Quenched free energy of a disordered hard-core gas on a ladder

No two neighbouring sites of an infinite two-leg ladder may both be occupied. A step adds a rung, with weight u for a particle on the first leg, v for one on the second, or w if it is empty. Steps are independently of type A with (u, v, w) = (1, 1, 5), B with (u, v, w) = (1, 5, 1) or C with (u, v, w) = (5, 1, 1), equally likely. Bound γ = lim ⟨ln Z⟩/N = −βf per step.

Bounds are rounded outwards (lower ones down, upper ones up), and the gaps between them come from the printed numbers.

The state is the last rung, 00, 10 or 01. From the old state (row) to the new (column), the transfer matrices are A = [5 1 1; 5 0 1; 5 1 0], B = [1 1 5; 1 0 5; 1 1 0] and C = [1 5 1; 1 0 1; 1 5 0].

By Jensen, averaging Z itself bounds γ from above: (1/3)A + (1/3)B + (1/3)C = [7 7 7; 7 0 7; 7 7 0]/3 has the characteristic polynomial 27λ³ − 63λ² − 441λ − 343 and top eigenvalue (7 + 7√2)/3 ≈ 5.6332, so γ ≤ 1.7287. Multiplying each type's matrix by some c > 0 only adds ⟨ln c⟩ to γ, but can improve this annealed bound (Morita). Annealing shifts the types' frequencies to 0.4286, 0.2857 and 0.2857, and c = (2, 3, 3) counters that. It gives [16 20 20; 16 0 20; 16 20 0]/3, with eigenvalue (18 + 2√161)/3 ≈ 14.4591, and subtracting (1/3) ln 2 + (1/3) ln 3 + (1/3) ln 3 leaves γ ≤ 1.7079. Such weights on runs of 2 and 3 steps give 1.6974 and 1.69588. From below, ln Z is convex in the entries' logarithms, so each entry may be replaced by its geometric mean: [1.709976 1.709976 1.709976; 1.709976 0 1.709976; 1.709976 1.709976 0] has eigenvalue 4.1282, and γ ≥ 1.4178.

End the product of matrices with the column e = (1, 1, 1), which doesn't change γ. A step M after the k steps W multiplies Z by a weighted mean of the ratios of WMe's components to We's, whatever came earlier. So the mean logarithms of the least and greatest ratio bound γ.
k = 0: Ae = (7, 6, 6): 6 to 7; Be = (7, 6, 2): 2 to 7; Ce = (7, 2, 6): 2 to 7. So (1/3) ln 6 + (2/3) ln 2 ≤ γ ≤ ln 7, or 1.059 ≤ γ ≤ 1.946.
k = 1: AAe = (47, 41, 41): 47/7 to 41/6; ABe = (43, 37, 41): 43/7 to 41/6; ACe = (43, 41, 37): 43/7 to 41/6; BAe = (43, 37, 13): 43/7 to 13/2; BBe = (23, 17, 13): 17/6 to 13/2; BCe = (39, 37, 9): 9/2 to 37/6; CAe = (43, 13, 37): 43/7 to 13/2; CBe = (39, 9, 37): 9/2 to 37/6; CCe = (23, 13, 17): 17/6 to 13/2. So 1.584 ≤ γ ≤ 1.877.
k = 2: AAAe = (317, 276, 276): 276/41 to 317/47; AABe = (293, 256, 252): 252/41 to 256/41; AACe = (293, 252, 256): 252/41 to 256/41; ABAe = (265, 228, 252): 252/41 to 265/43; ABBe = (145, 128, 132): 132/41 to 128/37; ABCe = (241, 204, 232): 204/37 to 232/41; ACAe = (265, 252, 228): 252/41 to 265/43; ACBe = (241, 232, 204): 204/37 to 232/41; ACCe = (145, 132, 128): 132/41 to 128/37; BAAe = (293, 252, 88): 88/13 to 293/43; BABe = (285, 248, 80): 80/13 to 248/37; BACe = (269, 228, 84): 228/37 to 84/13; BBAe = (145, 108, 80): 80/13 to 108/17; BBBe = (105, 88, 40): 40/13 to 88/17; BBCe = (121, 84, 76): 84/17 to 76/13; BCAe = (241, 228, 56): 228/37 to 56/9; BCBe = (233, 224, 48): 16/3 to 224/37; BCCe = (121, 108, 36): 108/37 to 4; CAAe = (293, 88, 252): 88/13 to 293/43; CABe = (269, 84, 228): 228/37 to 84/13; CACe = (285, 80, 248): 80/13 to 248/37; CBAe = (241, 56, 228): 228/37 to 56/9; CBBe = (121, 36, 108): 108/37 to 4; CBCe = (233, 48, 224): 16/3 to 224/37; CCAe = (145, 80, 108): 80/13 to 108/17; CCBe = (121, 76, 84): 84/17 to 76/13; CCCe = (105, 40, 88): 40/13 to 88/17. So 1.637 ≤ γ ≤ 1.744.

Gaps are relative to the plain annealed bound's excess over the last row's midpoint, 0.0332.
k | sequences | γ ≥ | γ ≤ | gap | time
2 | 27 | 1.637 | 1.744 | 322% | <0.01 s
3 | 81 | 1.676 | 1.716 | 120% | <0.01 s
4 | 243 | 1.688 | 1.703 | 45% | <0.01 s
5 | 729 | 1.6929 | 1.6982 | 16% | <0.01 s
6 | 2,187 | 1.6945 | 1.6965 | 6.0% | 0.01 s
7 | 6,561 | 1.69518 | 1.69590 | 2.2% | 0.04 s
8 | 19,683 | 1.69541 | 1.69567 | 0.78% | 0.09 s
10 | 177,147 | 1.695523 | 1.695558 | 0.11% | 0.8 s

The periodic chain ABC = [43 185 13; 37 155 12; 41 180 11] grows at 1.7860 per step, above γ. Long pure stretches, with eigenvalues 3 + √14, 4.0340 and 4.0340, give 1.5659, below γ.